Barta and Temple with polynomials for a Coulomb potential in a ball

(a) A particle in the unit ball, with ψ = 0 on the boundary, has H = −∇² + V with V = 1/r (ħ²/2m = 1). E₀ is its lowest energy. Enclose E₀.
(b) As in (a), with V = 2/r.

Bounds are rounded outwards (lower ones down, upper ones up), the second level without V is rounded down, and energy variances are rounded up. Gaps and percentages come from the rounded numbers as printed.

(a) The ground state has no node, so work among radial states. Here ∇²ψ = ψ″ + 2ψ′/r, with weight r².

If ψ > 0 inside, Barta's inequality gives E₀ ≥ inf U, where U = Hψ/ψ.

For ψ = (1 − r)(1 + 2r/7) = 1 − 5r/7 − 2r²/7, Hψ = 17/(7r) + 1 − 2r/7, and
  r(1 − r)(7 + 2r)(U − 10) = 17 − 63r + 48r² + 20r³ = (r − 1/2)²(68 + 20r) ≥ 0
so E₀ ≥ 10.

For ψ = (1 − r)(1 + 3r/2 − 5r²/4) = 1 + r/2 − 11r²/4 + 5r³/4, Hψ = 17 − 71r/4 + 5r²/4, and
  (1 − r)(4 + 6r − 5r²)(U − 58/5) = 108/5 − 471r/5 + 663r²/5 − 58r³ = (r − 3/5)²(4679/80 − 58r) + (361/80)(r − 33/95)² ≥ 0
so E₀ ≥ 58/5 = 11.6.

Without V the second level of this sector is 4π² > 39. As
  r(V − 1) = 1 − r ≥ 0
H's second level is E₁ ≥ 39 + 1 = 40 = ρ. If E₁ ≥ ρ, then (H − E₀)(H − ρ) ≥ 0, so a state of mean energy η < ρ and variance σ² gives Temple's bounds η − σ²/(ρ − η) ≤ E₀ ≤ η.

For ψ = 1 + r − 11r²/3 + 5r³/3, (H − 12)ψ = −1/r + 11 − 107r/3 + 137r²/3 − 20r³. Averaging over the normalized measure, ⟨rⁿ⟩ = 3/(n + 3). Then
  ‖ψ‖² = ⟨1 + 2r − 19r²/3 − 4r³ + 151r⁴/9 − 110r⁵/9 + 25r⁶/9⟩ = 1 + 3/2 − 19/5 − 2 + 151/21 − 55/12 + 25/27 = 881/3780
  (ψ, (H − 12)ψ) = ⟨−1/r + 10 − 21r − 32r² + 1573r³/9 − 2222r⁴/9 + 1345r⁵/9 − 100r⁶/3⟩ = −3/2 + 10 − 63/4 − 96/5 + 1573/18 − 2222/21 + 1345/24 − 100/9 = 151/2520
  ‖(H − 12)ψ‖² = ⟨1/r² − 22/r + 577/3 − 876r + 20851r²/9 − 33278r³/9 + 31609r⁴/9 − 5480r⁵/3 + 400r⁶⟩ = 3 − 33 + 577/3 − 657 + 20851/15 − 16639/9 + 31609/21 − 685 + 400/3 = 46/315
so η = 12 + (151/2520)/(881/3780) = 21597/1762 and σ² = (46/315)/(881/3780) − (453/1762)² < 0.561. Thus E₀ ≥ 21597/1762 − 0.561/(40 − 21597/1762) > 12.2368.

So 12.2368 ≤ E₀ ≤ 12.2571, a gap of 0.20% of the kinetic energy (9.92). Numerically (uncertified) E₀ ≈ 12.25552. On the same scale the lower bounds 10.0000, 11.6000 and 12.2368 miss it by 23%, 6.6% and 0.19%, and the upper by 0.016%.

(b) For ψ = (1 − r)(1 + 2r/3) = 1 − r/3 − 2r²/3, Hψ = 8/(3r) + 10/3 − 4r/3, and
  r(1 − r)(3 + 2r)(U − 12) = 8 − 26r + 8r² + 24r³ = (r − 1/2)²(32 + 24r) ≥ 0
so E₀ ≥ 12.

For ψ = (1 − r)(1 + 2r − 3r²/2) = 1 + r − 7r²/2 + 3r³/2, Hψ = 23 − 25r + 3r², and
  (1 − r)(2 + 4r − 3r²)(U − 41/3) = 56/3 − 232r/3 + 305r²/3 − 41r³ = (r − 3/5)²(3917/80 − 41r) + (841/240)(r − 79/145)² ≥ 0
so E₀ ≥ 41/3 > 13.666.

As
  r(V − 2) = 2 − 2r = 2(1 − r) ≥ 0
H's second level is E₁ ≥ 39 + 2 = 41 = ρ.

For ψ = 1 + 4r/3 − 13r²/3 + 2r³, (H − 15)ψ = −2/(3r) + 41/3 − 158r/3 + 69r² − 30r³. Averaging over the normalized measure, ⟨rⁿ⟩ = 3/(n + 3). Then
  ‖ψ‖² = ⟨1 + 8r/3 − 62r²/9 − 68r³/9 + 217r⁴/9 − 52r⁵/3 + 4r⁶⟩ = 1 + 2 − 62/15 − 34/9 + 31/3 − 13/2 + 4/3 = 23/90
  (ψ, (H − 15)ψ) = ⟨−2/(3r) + 115/9 − 284r/9 − 556r²/9 + 2858r³/9 − 1333r⁴/3 + 268r⁵ − 60r⁶⟩ = −1 + 115/9 − 71/3 − 556/15 + 1429/9 − 1333/7 + 201/2 − 20 = −67/630
  ‖(H − 15)ψ‖² = ⟨4/(9r²) − 164/(9r) + 257 − 13784r/9 + 42298r²/9 − 8088r³ + 7921r⁴ − 4140r⁵ + 900r⁶⟩ = 4/3 − 82/3 + 257 − 3446/3 + 42298/15 − 4044 + 23763/7 − 3105/2 + 300 = 29/70
so η = 15 + (−67/630)/(23/90) = 2348/161 and σ² = (29/70)/(23/90) − (67/161)² < 1.45. Thus E₀ ≥ 2348/161 − 1.45/(41 − 2348/161) > 14.528.

So 14.528 ≤ E₀ ≤ 14.584, a gap of 0.56% of the kinetic energy (10.0). Numerically (uncertified) E₀ ≈ 14.5487. On the same scale the lower bounds 12.000, 13.666 and 14.528 miss it by 25%, 8.8% and 0.21%, and the upper by 0.35%.